From density inequalities to an energy bound: Lr⁶⁵⁺

Lr⁶⁵⁺ (strontium-like lawrencium) has 38 electrons and a fixed nucleus, with H = Σᵢ(−½∇ᵢ² − 103/rᵢ) + W (continuum, nonrelativistic, atomic units), where W sums 1/rᵢⱼ over 703 pairs. A state with density ρ has kinetic energy T ≥ K∫ρ^(5/3) with K = 2.235 (Lieb–Thirring, with Frank, Hundertmark, Jex and Nam's constant), and ⟨W⟩ ≥ D(ρ) − C∫ρ^(4/3) with C = 1.68 (Lieb–Oxford), where D is the Hartree energy. Use them to bound Lr⁶⁵⁺'s lowest energy E.

Bounds are rounded outwards (lower ones down, upper ones up). Gaps and percentages come from the printed numbers.

The Hartree–Fock determinant [Kr] 4d² ³F gives E ≤ −29975. It has T = 29975 against K∫ρ^(5/3) = 22162, and a repulsion 359 below its Hartree energy against the allowance C∫ρ^(4/3) = 778 (ρ spherically averaged). So Lieb–Thirring gives away 7813, or 26% of T, and Lieb–Oxford 419.

Without W, Lieb–Thirring gives E ≥ −1.471 × 103² × 38^(1/3) ≥ −52467, where the exact shells give −103²(2/2 + 8/8 + 18/18 + 10/32) ≥ −35143. To keep W, use D(ρ) ≥ ∫Vρ − D(σ), which drops D(ρ − σ) ≥ 0. Here σ is a sum of Gaussians of charges q and radii a, with the potential V = Σq erf(r/a)/r. Then E ≥ 38μ − D(σ) + ∫min[Kρ^(5/3) − Cρ^(4/3) − (103/r − V + μ)ρ], minimized over ρ at each point. With (q, a) = (0.44, 0.003), (2.5, 0.014), (10.1, 0.043), (25.2, 0.12) and μ = −230, E ≥ −45967. That is still 10824 below the bare shells.

Instead, apply Lieb–Thirring only to a share ε of T, just to tame the concave term, and keep the rest exact. As f(ρ) = εKρ^(5/3) − Cρ^(4/3) ≥ −C²ρ/(4εK), that costs about εT + 38C²/(4εK) = 29975ε + 12.0/ε, which suggests ε ≈ 0.020. The full bound is best at ε = 0.02, which leaves 38 electrons in h = −0.49∇² − 103/r + V − C²/(0.08K), a shift of about 15.8. Then (q, a) = (1.2, 0.0083), (5.2, 0.032), (17.1, 0.092), (14.7, 0.22) gives D(σ) ≤ 5227.8 (the unrounded sum of self-energies near 69.2, 337, 1268, 392 and cross terms near 213, 251, 90.4, 1030, 388, 1189) and, per electron, the lower bounds 1s² −4883.0, 2s² −990.6, 2p⁶ −965.5, 3s² −367.6, 3p⁶ −355.8, 3d¹⁰ −334.4, 4s² −190.5, 4p⁶ −185.1, 4d² −175.6, so E ≥ −25597.0 − 5227.8 ≥ −30825.

A better line under f is a tangent to its convex envelope g, taken at the local value of σ: f(ρ) ≥ g(σ) + g′(σ)(ρ − σ). For ε = 0.027, g = f above ρ = (C/(2εK))³ = 2697, where the determinant has about 10 electrons. Now h = −0.4865∇² − 103/r + V + g′(σ), with (q, a) = (0.16, 0.0043), (1.2, 0.0099), (5.2, 0.034), (16.8, 0.092), (14.7, 0.22). The tables give its terms at a few radii (adding V's parts as rounded), and then its filled levels beside the unscreened ones.

r | σ | V | g′(σ)
0.01 | 108000 | 16 + 102 + 168 + 205 + 75 = 566 | 121
0.02 | 24500 | 8 + 60 + 155 + 203 + 75 = 501 | 19.8
0.05 | 5850 | 3 + 24 + 100 + 187 + 74 = 388 | −7.71
0.1 | 1390 | 2 + 12 + 52 + 147 + 71 = 284 | −11.7
0.2 | 143 | 0.8 + 6.0 + 26.0 + 83.8 + 58.9 = 175.5 | −11.7
0.5 | 1.42 | 0.3 + 2.4 + 10.4 + 33.6 + 29.4 = 76.1 | −11.7

subshell | electrons | −103²/(1.946n²) | determinant's orbital energy | level ≥
1s | 2 | −5452 | −4841 | −4798.4
2s | 2 | −1363 | −984 | −983.1
2p | 6 | −1363 | −960 | −961.6
3s | 2 | −606 | −359 | −364.6
3p | 6 | −606 | −348 | −353.9
3d | 10 | −606 | −326 | −334.0
4s | 2 | −341 | −178 | −187.4
4p | 6 | −341 | −172 | −182.3
4d | 2 | −341 | −163 | −173.3

With D(σ) ≤ 5182.1 (the unrounded sum of self-energies near 2.38, 58.0, 317, 1224, 392 and cross terms near 20.1, 27.4, 32.9, 12.1, 199, 246, 90.4, 1005, 387, 1169) and ∫[σg′(σ) − g(σ)] ≤ 183.8, E ≥ −25340.4 − 5182.1 − 183.8 ≥ −30707. Other shares, with σ refitted, give:

ε | constant shift: E ≥ | tangent: E ≥ | gain
0.007 | −31542 | −31540 | 2
0.01 | −31118 | −31107 | 11
0.05 | −31418 | −30821 | 597
0.1 | −33030 | −31223 | 1807

Evaluating each step in the determinant splits the gap (uncertified):

step | constant, ε = 0.02 | tangent, ε = 0.027
Lieb–Oxford | 419.0 | 419.0
Lieb–Thirring on εT | 156.3 | 211.0
replacing f by a line | 265.2 | 92.8
D(ρ − σ) | 0.8 | 0.4
the rest (orbital relaxation, mesh and rounding) | 8.7 | 8.8

The pointwise, constant and tangent bounds miss the determinant by 53%, 2.8% and 2.4% of its energy. In the last, Lieb–Oxford causes 57% of the gap. The bound −30707 closes 86% of the bare shells' gap. Onsager's smearing, which needs no share of T, gives the best bound, E ≥ −30314. The pointwise, constant and tangent bounds took 0.7, 1 and 5 seconds, but the constant one started from the σ of Onsager's bound, which took 4.